The saturation field of the spin-1 Heisenberg bond-alternating chain with single-ion anisotropy

Each cell n ∈ ℤ has spins aₙ and bₙ of length 1 (ħ = 1), and

H = H₀ − h Sᶻ_total, with H₀ = Σₙ [aₙ·bₙ + 1.5 bₙ·aₙ₊₁ + (aᶻₙ)² + (bᶻₙ)²].

Bracket h_sat, the least h at which the polarized state is a ground state.

Upper bounds are rounded up.

The polarized state has ⟨H₀⟩ = 3 × 1 + 1.5 × 1 = 4.5 per cell. A magnon (one spin lowered by a step) of momentum k costs an eigenvalue of h + T, where the Hermitian matrix T has

T_aa = −3.5, T_bb = −3.5, T_ab = 1 + 1.5 e^(−ik).

With u = cos k, det(h + T) = h² − 7h − 3u + 9. This is (h − 6)(h − 1) at k = 0 and (h − 4)(h − 3) at k = π. Over all k, the largest root in h occurs at k = 0. Below it a magnon lowers the energy, so h_sat ≥ h₁ = 6, where det(h + T) = −3(u − 1).

For each spin let ν = s − Sᶻ and β = S⁺/√(2s). Then, summing the quadratic form over sites, H = const + β†(h + T)β + V, with

V = Σₙ [ν(aₙ)ν(bₙ) + 1.5 ν(bₙ)ν(aₙ₊₁) + (h − 1.5) ν(aₙ)(ν(aₙ) − 1)/2 + (h − 1.5) ν(bₙ)(ν(bₙ) − 1)/2].

At h = 6, with |A|² = A†A, β†(h + T)β = Σₙ [(1/2) |a⁺ₙ + b⁺ₙ|² + (3/4) |b⁺ₙ + a⁺ₙ₊₁|²]. Every part is nonnegative at h₁, so h_sat = h₁ exactly.

For comparison, H is the sum of the translates of

K = a₁·b₁ + (3/2) b₁·a₂ + (1/2) [(aᶻ₁)² + (aᶻ₂)²] + (bᶻ₁)² − h[(1/2) (aᶻ₁ + aᶻ₂) + bᶻ₁],

whose polarized state lies below all its states with 1, 2, 3 and 4 magnons beyond h ≈ 6.1861, 4.983, 3.977 and 3.065 respectively (no larger number needs more than the highest of these), so h_sat ≤ 6.187. Adding to K the best terms that cancel between translates gives 6.00001.

With coupling g on (aᶻₙ)² + (bᶻₙ)², the cluster a₁…a₃ confirms each h₁ as h_sat to 0.00001:

g | h₁ | reached at
−1 | 4 | k = 0
0.25 | 5.25 | k = 0
0.5 | 5.5 | k = 0
1.5 | 6.5 | k = 0
2 | 7 | k = 0
3 | 8 | k = 0